Exactly solvable pieces for the mixed-spin (1/2, 3/2) Heisenberg model on the Cairo pentagonal lattice with centred pentagons, J = (1, 1/2, 1/2, 3/4, 1)

Spins 1/2 (A and B sites) and 3/2 (C sites) sit on the infinite Cairo pentagonal lattice with centred pentagons. Its 2D cell has ten sites (A1, A2, B1 to B4, C1 to C4), and B3(0,−1) is B3 shifted by (0,−1) cells. Each cell's 30 bonds form five symmetry classes:
class 1, J₁ = 1: A1–B1, A1–B2, A1–B3(0,−1), A1–B4, A2–B1(1,1), A2–B2(1,0), A2–B3, A2–B4 (making a connected net)
class 2, J₂ = 1/2: B1–B4(−1,0), B2–B3 (making dimers)
class 3, J₃ = 1/2: A1–C1, A1–C2, A1–C3, A1–C4, A2–C1, A2–C2(0,1), A2–C3(1,1), A2–C4(1,0) (spokes, making a connected net)
class 4, J₄ = 3/4: B1–C3, B2–C4, B3–C2(0,1), B4–C1 (spokes, making dimers)
class 5, J₅ = 1: B1–C2(−1,0), B1–C4, B2–C1, B2–C3(0,1), B3–C1, B3–C3(0,1), B4–C2, B4–C4(1,0) (spokes, making squares)
H = Σ J Sᵢ·Sⱼ counts each bond once, with ħ = 1. Bound the ground-state energy per site, e.

Decimal bounds are rounded outwards (lower ones down, upper ones up). Gaps and percentages come from the printed numbers.

Let cₖ be the mean of ⟨S·S⟩ over class k. The classes have 4/5, 1/5, 4/5, 2/5 and 4/5 bonds per site, so e = (4/5)c₁ + (1/10)c₂ + (2/5)c₃ + (3/10)c₄ + (4/5)c₅. An operator inequality on a small piece, averaged over its symmetry copies, constrains c₁, c₂, c₃, c₄ and c₅ in any state. Minimizing e under such constraints gives a lower bound. A piece's sites are numbered as listed, and a sum of spins shares its letter with its quantum number.

Single bonds allow −3/4 ≤ c₁, c₂ ≤ 1/4 for spins 1/2 and 1/2 and −5/4 ≤ c₃, c₄, c₅ ≤ 3/4 for spins 1/2 and 3/2, so e ≥ −51/20, with the optimum c = (−3/4, −3/4, −5/4, −5/4, −5/4).

Stars.
(a) On the four-arm star {A1, C1, C2, C3, C4}, K = S₂+S₃+S₄+S₅ and T = S₁+K give S₁·K = (1/2)T(T+1) − (1/2)K(K+1) − 3/8, with minimum −7/2 at (K, T) = (6, 11/2) (next −3 at (5, 9/2), then −5/2 at (4, 7/2)). Its four bonds of class 3 give 4c₃ ≥ −7/2, which the last optimum's −5 violates.
(b) On the five-arm star {B1, A1, A2(−1,−1), C3, C4, C2(−1,0)}, K = S₂+…+S₆ and T = S₁+K give S₁·K = (1/2)T(T+1) − (1/2)K(K+1) − 3/8, with minimum −13/4 at (K, T) = (11/2, 5) (next −11/4 at (9/2, 4), then −9/4 at (7/2, 3)). Its bonds 1–2, 1–3 (class 1), 1–4 (class 4) and 1–5, 1–6 (class 5) give 2c₁ + c₄ + 2c₅ ≥ −13/4, which the last optimum's −21/4 violates.
(c) On the five-arm star {B1, A1, B4(−1,0), A2(−1,−1), C4, C2(−1,0)}, K = S₂+…+S₆ and T = S₁+K give S₁·K = (1/2)T(T+1) − (1/2)K(K+1) − 3/8, with minimum −11/4 at (K, T) = (9/2, 4) (next −9/4 at (7/2, 3), then −7/4 at (5/2, 2)). Its bonds 1–2, 1–4 (class 1), 1–3 (class 2) and 1–5, 1–6 (class 5) give 2c₁ + c₂ + 2c₅ ≥ −11/4, which the last optimum's −19/4 violates.
By (a), (b) and (c), e = (1/10)(4c₃) + (3/10)(2c₁ + c₄ + 2c₅) + (1/10)(2c₁ + c₂ + 2c₅) ≥ −7/20 − 39/40 − 11/40 = −8/5, now at c = (−1/4, −1/4, −7/8, −3/4, −1).

Simplices gain nothing, as c = (−1/4, −1/4, −7/8, −3/4, −1) still satisfies all 3 inequalities kept for these pieces, which aren't listed here.

Complete multipartite pieces gain nothing, as c = (−1/4, −1/4, −7/8, −3/4, −1) still satisfies all 5 inequalities kept for these pieces, which aren't listed here.

Pieces with weighted inner bonds.
(d) On the braced square {C4, C2(−1,0), B1, B4(−1,0)}, K = S₁+S₂, L = S₃+S₄ and T = K+L give K·L + 4S₃·S₄ = (1/2)T(T+1) + (3/2)L(L+1) − (1/2)K(K+1) − 3, with minimum −3 at (K, L, T) = (0, 0, 0), (1, 0, 1), (2, 0, 2), (3, 0, 3) and (3, 1, 2) (next −2 at (2, 1, 1)). Its bonds 3–4 (class 2) and 1–3, 1–4, 2–3, 2–4 (class 5), counted with their weights, give 4c₂ + 4c₅ ≥ −3, which the last optimum's −5 violates.
(e) On the bow tie {B1, A1, C4, A2(−1,−1), C2(−1,0)}, K = S₂+S₃, L = S₄+S₅, M = K+L and T = S₁+M give 4S₁·M + S₄·S₅ + S₂·S₃ = 2T(T+1) − 2M(M+1) + (1/2)L(L+1) + (1/2)K(K+1) − 6, with minimum −17/2 at (K, L, M, T) = (1, 1, 2, 3/2), (1, 2, 3, 5/2) and (2, 2, 4, 7/2) (next −13/2), up to swapping like groups of sites. Its bonds 1–2, 1–4 (class 1), 2–3, 4–5 (class 3) and 1–3, 1–5 (class 5), counted with their weights, give 8c₁ + 2c₃ + 8c₅ ≥ −17/2, which the last optimum's −47/4 violates.
(f) On the 5-site piece {B1, C2(−1,0), A1, C3, C4}, K = S₄+S₅, L = S₃+K, M = S₂+L and T = S₁+M give 7S₁·M + S₃·K = (7/2)T(T+1) − (7/2)M(M+1) + (1/2)L(L+1) − (1/2)K(K+1) − 3, with minimum −39/2 at (K, L, M, T) = (3, 5/2, 4, 7/2) and (3, 7/2, 5, 9/2) (next −33/2 at (2, 5/2, 4, 7/2)). Its bonds 1–3 (class 1), 3–4, 3–5 (class 3), 1–4 (class 4) and 1–2, 1–5 (class 5), counted with their weights, give 7c₁ + 2c₃ + 7c₄ + 14c₅ ≥ −39/2, which the last optimum's −91/4 violates.
(g) On the 6-site piece {B1, C3, A1, C4, A2(−1,−1), C2(−1,0)}, K = S₃+S₄, L = S₅+S₆, M = S₂+K+L and T = S₁+M give 4S₁·M + S₅·S₆ + S₃·S₄ = 2T(T+1) − 2M(M+1) + (1/2)L(L+1) + (1/2)K(K+1) − 6, with minimum −23/2 at (K, L, M, T) = (1, 1, 7/2, 3), (1, 2, 9/2, 4) and (2, 2, 11/2, 5) (next −19/2), up to swapping like groups of sites. Its bonds 1–3, 1–5 (class 1), 3–4, 5–6 (class 3), 1–2 (class 4) and 1–4, 1–6 (class 5), counted with their weights, give 8c₁ + 2c₃ + 4c₄ + 8c₅ ≥ −23/2, which the last optimum's −59/4 violates.
(h) On the four-triangle windmill {A1, B1, C4, B2, C1, B4, C2, B3(0,−1), C3}, K = S₂+S₃, L = S₄+S₅, M = S₆+S₇, N = S₈+S₉, P = K+L+M+N and T = S₁+P give 4S₁·P + S₈·S₉ + S₆·S₇ + S₄·S₅ + S₂·S₃ = 2T(T+1) − 2P(P+1) + (1/2)N(N+1) + (1/2)M(M+1) + (1/2)L(L+1) + (1/2)K(K+1) − 21/2, with minimum −15 at (K, L, M, N, P, T) = (1, 1, 1, 1, 4, 7/2), (1, 1, 1, 2, 5, 9/2), (1, 1, 2, 2, 6, 11/2), (1, 2, 2, 2, 7, 13/2) and (2, 2, 2, 2, 8, 15/2) (next −13), up to swapping like groups of sites. Its four class-1, four class-3 and four class-5 bonds, counted with their weights, give 16c₁ + 16c₃ + 4c₅ ≥ −15, which the last optimum's −22 violates.
By (d), (e), (f), (g) and (h), e = (1/40)(4c₂ + 4c₅) + (1/232)(8c₁ + 2c₃ + 8c₅) + (2/145)(7c₁ + 2c₃ + 7c₄ + 14c₅) + (59/1160)(8c₁ + 2c₃ + 4c₄ + 8c₅) + (19/1160)(16c₁ + 16c₃ + 4c₅) ≥ −3/40 − 17/464 − 39/145 − 1357/2320 − 57/232 = −281/232, now at c = (9/116, 17/87, −271/348, −3/4, −329/348).

Trial states give upper bounds.
Put C1, C2, C3 and C4 down and A1, A2, B1, B2, B3 and B4 up in every cell. Then 0 of 8, 0 of 2, 8 of 8, 4 of 4 and 8 of 8 bonds are antiparallel, so c = (1/4, 1/4, −3/4, −3/4, −3/4) and e ≤ −9/10 = −0.9.
On each antiparallel bond, with i up and j down, now apply exp(−2iθ SˣᵢSʸⱼ), and write s = sin θ, u = cos θ. These gates commute, and a partner of spin S shortens a site's mean spin by u^(2S). Summing 2S over a site's partners gives m = 12 (A1, A2), 9 (B1, B2, B3, B4) and 5 (C1, C2, C3, C4). With g = uᵐ⁻¹, a gated bond's ⟨S·S⟩ is multiplied by gᵢgⱼ + s(gᵢ + gⱼ), and any other's by u^(2S) for each partner that its ends don't share:
  c₁ = (1/4)u⁹
  c₂ = (1/4)u⁶
  c₃ = −(3/4)u¹⁵ − (3/4)su⁴ − (3/4)su¹¹
  c₄ = −(3/4)u¹² − (3/4)su⁴ − (3/4)su⁸
  c₅ = −(3/4)u¹² − (3/4)su⁴ − (3/4)su⁸
At s = 0.16, c ≈ (0.22246, 0.23129, −0.83542, −0.86404, −0.86404) and e ≤ −1.0835.
Or isolate the braced squares {C4, C2(−1,0), B1, B4(−1,0)} and {C1, C3(0,1), B2, B3}, repeated in every cell, and leave the other two spins unpolarized. Rotation-averaged ground states make all other bonds vanish. On {C4, C2(−1,0), B1, B4(−1,0)}, K = S₁+S₂, L = S₃+S₄ and T = K+L give K·L + (1/2)S₃·S₄ = (1/2)T(T+1) − (1/4)L(L+1) − (1/2)K(K+1) − 3/8, with minimum −31/8 at (K, L, T) = (3, 1, 2). So e ≤ (−2 × 31/8)/10 = −31/40 = −0.775.

Each row keeps the pieces above it, except in the last column. Gaps run from the exact fractions above to the −1.0835 of the gated state, relative to its magnitude.
pieces added | inequalities kept for these pieces (the strongest for each left side) | e ≥ | gap | e ≥ from these and single bonds
single bonds | 10 | −2.5500 | 135% | −2.5500
stars | 43 | −1.6000 | 48% | −1.6000
simplices | 3 | −1.6000 | 48% | −2.0500
complete multipartite pieces | 5 | −1.6000 | 48% | −1.9500
pieces with weighted inner bonds | 179 | −1.2113 | 12% | −1.2113
The last column also rests on:
  c₁ + c₃ + c₅ ≥ −9/4, from equal weights on the triangle {A1, B2, C1}
  c₂ + 2c₅ ≥ −9/4, from equal weights on the triangle {B1, B4(−1,0), C4}
  2c₁ + 2c₃ ≥ −3, from equal weights on the square {A1, A2, B4, C1} (opposite corners first)
  2c₃ + c₄ + c₅ ≥ −4, from equal weights on the square {A1, B1, C3, C4} (opposite corners first)
  c₁ + c₂ + c₃ + c₅ ≥ −3, from equal weights on the square {A1, B3, B2, C1} (opposite corners first)
  2c₁ + c₄ + c₅ ≥ −3, from equal weights on the square {B2, B4, A1, C1} (opposite corners first)
  4c₅ ≥ −4, from equal weights on the square {B1, B4(−1,0), C4, C2(−1,0)} (opposite corners first)
  for simplices, e = (2/5)c₁ + (3/10)c₄ + (1/5)c₅ + (2/5)(c₁ + c₃ + c₅) + (1/10)(c₂ + 2c₅) ≥ −3/10 − 3/8 − 1/4 − 9/10 − 9/40 = −41/20
  for complete multipartite pieces, e = (1/10)(2c₁ + 2c₃) + (1/20)(2c₃ + c₄ + c₅) + (1/10)(c₁ + c₂ + c₃ + c₅) + (1/4)(2c₁ + c₄ + c₅) + (1/10)(4c₅) ≥ −3/10 − 1/5 − 3/10 − 3/4 − 2/5 = −39/20
Of the inequalities kept in all rows together, 215 aren't printed above, as no bound in the table needs them.

So −1.2113 ≤ e ≤ −1.0835. The gated state leaves slack 0.4690 in (d), 1.6965 in (e), 1.2415 in (f), 1.2404 in (g) and 1.7365 in (h). Multiplied by 1/40, 1/232, 2/145, 59/1160 and 19/1160, that is 9.2%, 5.7%, 13.4%, 49.4% and 22.3% of the gap of 0.1278. With e ≤ −1.0835, single bonds and the lettered inequalities force −0.875 ≤ c₃ ≤ 0.157; c₄ ≤ −0.306; −1.000 ≤ c₅ ≤ 0.060.

Varying J₄ alone also uses:
  4c₁ + 2c₃ + c₄ + c₅ ≥ −3, from weights 4 (3–4) and 1 (1–3, 1–4, 2–3, 2–4) on the braced square {C3, C4, A1, B1}
  7c₁ + 2c₃ + 7c₄ + 7c₅ ≥ −57/4, from weights 7 (1–2, 1–3, 1–4) and 1 (2–3, 2–4) on the braced square {B1, A1, C3, C4}
  7c₂ + 7c₄ + 16c₅ ≥ −39/2, from weights 7 (1–2, 1–3, 1–4, 1–5) and 1 (3–4, 3–5) on the 5-site piece {B1, C3, B4(−1,0), C4, C2(−1,0)}
  8c₁ + 4c₂ + 2c₃ + 4c₄ + 9c₅ ≥ −47/4, from weights 4 (1–2, 1–3, 1–4, 1–5, 1–6, 1–7) and 1 (2–3, 4–5, 6–7) on the three-triangle windmill {B1, A1, C3, B4(−1,0), C4, A2(−1,−1), C2(−1,0)}
  16c₁ + 16c₃ + 4c₄ ≥ −15, from weights 4 (1–2, 1–3, 1–4, 1–5, 1–6, 1–7, 1–8, 1–9) and 1 (2–3, 4–5, 6–7, 8–9) on the four-triangle windmill {A1, B1, C3, B2, C4, B4, C1, B3(0,−1), C2}
The bound is then a broken line:
J₄ | optimal c | e ≥
0 to 7/29 | (7/48, 1/4, −5/6, −233/336, −1) | −119/120 − (233/840)J₄
7/29 to 23/29 | (9/116, 17/87, −271/348, −3/4, −329/348) | −143/145 − (3/10)J₄
23/29 to 103/116 | (7/88, 1/6, −26/33, −71/88, −11/12) | −213/220 − (71/220)J₄
103/116 to 747/784 | (19/236, 77/472, −187/236, −197/236, −213/236) | −4523/4720 − (197/590)J₄
747/784 to 419/368 | (27/268, 77/536, −219/268, −237/268, −237/268) | −1007/1072 − (237/670)J₄
419/368 to 27/23 | (19/182, 41/364, −81/104, −383/364, −21/26) | −3141/3640 − (383/910)J₄
27/23 to 9/5 | (3/28, 3/28, −3/4, −33/28, −3/4) | −45/56 − (33/70)J₄
9/5 to 2 | (1/5, 5/28, −33/40, −5/4, −3/4) | −1053/1400 − (1/2)J₄